The Neumann gap of a polyomino of 14 squares

· · A B · ·
C D E F G H
I J · · · ·
K L M · · ·
· N · · · ·

With ∂ψ/∂n = 0 on the boundary of these 14 unit squares, the continuum −∇² has λ₁ = 0. Bound λ₂. Refine the bounds with high-order elements.

Bounds are rounded outwards (lower ones down, upper ones up). Widths come from the printed bounds.

Let m be the mean of ψ on a square. Over adjacent pairs, Σ(m − m′)² ≤ ∫|∇ψ|², and the variance within the squares is at most ∫|∇ψ|²/π². Adding the variances between and within them gives 1/λ₂ ≤ 1/a + 1/π², where a is the gap of the squares' graph Laplacian.

Dropping BF, IJ and KL leaves a tree. Join every pair of squares by its path. By Cauchy–Schwarz, 14/a is at most the largest total length of the paths through one link.

link | smaller side | sizes | each side's summed distances to it | total length
DE | ABEFGH | 6, 8 | 9, 15 | 6×8 + 8×9 + 6×15 = 210
DJ | JLMN | 4, 10 | 5, 21 | 4×10 + 10×5 + 4×21 = 174
JL | LMN | 3, 11 | 2, 31 | 3×11 + 11×2 + 3×31 = 148
EF | FGH | 3, 11 | 3, 26 | 3×11 + 11×3 + 3×26 = 144
CD | CIK | 3, 11 | 3, 24 | 3×11 + 11×3 + 3×24 = 138
FG | GH | 2, 12 | 1, 37 | 2×12 + 12×1 + 2×37 = 110
CI | IK | 2, 12 | 1, 35 | 2×12 + 12×1 + 2×35 = 106
AE | AB | 2, 12 | 1, 29 | 2×12 + 12×1 + 2×29 = 94
GH | H | 1, 13 | 0, 49 | 13 + 49 = 62
IK | K | 1, 13 | 0, 47 | 13 + 47 = 60
LM | M | 1, 13 | 0, 43 | 13 + 43 = 56
LN | N | 1, 13 | 0, 43 | 13 + 43 = 56
AB | B | 1, 13 | 0, 41 | 13 + 41 = 54

So a ≥ 1/15 and λ₂ ≥ 0.0662. The full Laplacian has the diagonal (2, 2, 2, 3, 3, 3, 2, 1, 3, 3, 2, 4, 1, 1). With 0.122 taken off it, the pivots are 1.88, 1.35, 1.88, 2.35, 1.71, 0.995, 0.872, −0.268, 2.29, 2.15, 1.33, 2.29, 0.441, 0.0092. Only H's is negative, so a > 0.122 and λ₂ ≥ 0.120. From above, try a bilinear ψ with these corner values:

  ·   ·   9  11  12   ·   ·
 −7  −5   4  10  15  21  23
 −8  −7  −2  10  17  21  23
−11 −11 −12 −15   ·   ·   ·
−12 −14 −15 −14   ·   ·   ·
  · −16 −15   ·   ·   ·   ·

Summed from A to N, ∫|∇ψ|² = (166 + 76 + 28 + 406 + 576 + 226 + 160 + 24 + 76 + 354 + 34 + 60 + 28 + 10)/6 = 1112/3, ∫ψ² = (2680 + 5218 + 1654 + 424 + 1368 + 6196 + 12400 + 17436 + 3118 + 2472 + 5200 + 6114 + 7066 + 8104)/36 = 39725/18 and ∫ψ = −1. Without its mean, ψ gives λ₂ ≤ 0.168. On triangles of diameter h, Crouzeix–Raviart elements with Liu's correction, and conforming linear ones, give these lower and upper bounds:

h | edges | lower | upper | width/upper | time
1 | 96 | 0.133 | 0.171 | 22% | 10 ms
1/2 | 360 | 0.143 | 0.159 | 10% | 20 ms
1/4 | 1392 | 0.1480 | 0.1539 | 3.8% | 40 ms
1/8 | 5472 | 0.1497 | 0.1521 | 1.6% | 0.2 s (also bounding λ₃ to λ₆)

The finest mesh also proves λ₃ ≥ ρ = 0.554. For a normalized trial state u of energy Λ < ρ and a field σ with div σ = −Λu and σ·n = 0 on the walls, let η² = ∫|σ − ∇u|². Lehmann–Goerisch gives 1/λ₂ ≤ 1/Λ + ρη²/(Λ²(ρ − Λ)).

degree | triangles | η² | lower | upper Λ | width/upper | time
2 | 56 | 0.00454 | 0.1480 | 0.1541 | 4.0% | 20 ms
3 | 200, graded | 5.7×10⁻⁵ | 0.150853 | 0.150932 | 0.052% | 30 ms
4 | 344, graded | 1.6×10⁻⁶ | 0.1508893 | 0.15089155 | 0.0015% | 0.1 s